A ground-state bootstrap for a spin-½ chain with XZ and YY terms

Each site n ∈ ℤ has a spin ½, with Pauli matrices Xₙ, Yₙ, Zₙ, and

H = Σₙ [−XₙZₙ₊₁ + 0.25 YₙYₙ₊₁].

Without a trial state, bound ⟨ZₙXₙ₊₁⟩ and the energy per site, e, in every translation-invariant ground state.

Bounds are rounded outwards (lower ones down, upper ones up). Widths and percentages come from the printed bounds.

A ground state is stationary and no local operator A can lower its energy, so ⟨[H, A]⟩ = 0 and ⟨A†[H, A]⟩ ≥ 0. Here

[H, Xₙ] = 2i(−Xₙ₋₁Yₙ − 0.25Yₙ₋₁Zₙ − 0.25ZₙYₙ₊₁),
[H, Yₙ] = 2i(Xₙ₋₁Xₙ − ZₙZₙ₊₁),
[H, Zₙ] = 2i(0.25Yₙ₋₁Xₙ + 0.25XₙYₙ₊₁ + YₙZₙ₊₁).

A semidefinite program over locally translation-invariant density matrices on three spins gives only ⟨ZₙXₙ₊₁⟩ ≤ 0.708. Each line adds one equation, or the real part of one inequality, rescaled and with its strings translated to the origin. It was picked for its gain and brevity, from up to 12 violated ones tried at that step. Its value at the previous optimum and the program's new bound follow. Any last steps that gained almost nothing are left out.
- A = 2Y₁ − Y₂ + 2iZ₁Z₂: ⟨9X₁Z₂ + Y₁Y₂ − 2Z₁X₂ + 2Z₁Z₃⟩ ≥ 4 (was −0.42), and still ⟨ZₙXₙ₊₁⟩ ≤ 0.708.
- A = Z₁X₂: ⟨Y₁Y₂⟩ ≤ 0 (was 0.40), and now ⟨ZₙXₙ₊₁⟩ ≤ 0.545.
- A = Z₁ + 2X₂ + iX₁Y₂: ⟨14X₁Z₂ + 2Y₁Y₂ − 2Z₁X₂ + Y₁Y₃⟩ ≥ 7 (was 5.07), and now ⟨ZₙXₙ₊₁⟩ ≤ 0.434.

Starting afresh from e ≤ 0.844:
- A = Z₁ − 2X₂ − 2iX₁Y₂: ⟨36X₁Z₂ − 17Y₁Y₂ + 12Z₁X₂ − 2Y₁Y₃⟩ ≥ 18 (was −43.75), and now e ≤ −0.276.
- A = Y₁ + iZ₁Z₂: ⟨8X₁Z₂ − Y₁Y₂⟩ ≥ 4 (was 2.17), and now e ≤ −0.425.
- A = Z₁X₂: ⟨Y₁Y₂⟩ ≤ 0 (was 0.60), and now e ≤ −0.499.
The short conditions tried left ⟨ZₙXₙ₊₁⟩ ≥ −0.708 almost or wholly unchanged.

The state may be averaged over complex conjugation and over the Pauli strings that commute with H, which settles many equations. With the remaining ones that fit the window (for single strings A within it), and the inequalities of all A on k adjacent spins, the bounds are as follows. Widths are those of e, relative to the estimate |e| ≈ 0.75109 from the trial state below.

spins | k | equations | ⟨ZₙXₙ₊₁⟩ | e | width / |e| | time
3 | 2 | 0 | −0.708 to 0.403 | −0.844 to −0.554 | 39% | 0.08 s
4 | 3 | 6 | −0.697 to 0.044 | −0.844 to −0.648 | 26% | 0.2 s
5 | 4 | 18 | −0.656 to −0.312 | −0.790 to −0.687 | 14% | 2 s
6 | 4 | 96 | −0.656 to −0.329 | −0.790 to −0.701 | 12% | 5 s

A matrix-product state of bond dimension 32 has ⟨ZₙXₙ₊₁⟩ = −0.6185 and proves e ≤ −0.75109. On six spins:

conditions | ⟨ZₙXₙ₊₁⟩
equations only | −0.657 to 0.657
equations, k = 1 | −0.657 to 0.657
equations, k = 2 | −0.656 to 0.348
equations, k = 3 | −0.656 to −0.235
equations, k = 4 | −0.656 to −0.329
e ≤ −0.75109 only | −0.667 to −0.423
equations, k = 4, e ≤ −0.75109 | −0.656 to −0.461

The interval from commutators, of width 0.327, is 1.3 times wider than the one from the trial energy, of width 0.244. On six spins positivity alone gives e ≥ −0.790, and commutators add nothing to these digits. Without a trial state, the best bounds are −0.656 ≤ ⟨ZₙXₙ₊₁⟩ ≤ −0.329 and −0.790 ≤ e ≤ −0.701. They come from the first table's row for six spins. The programs' certificates are not printed.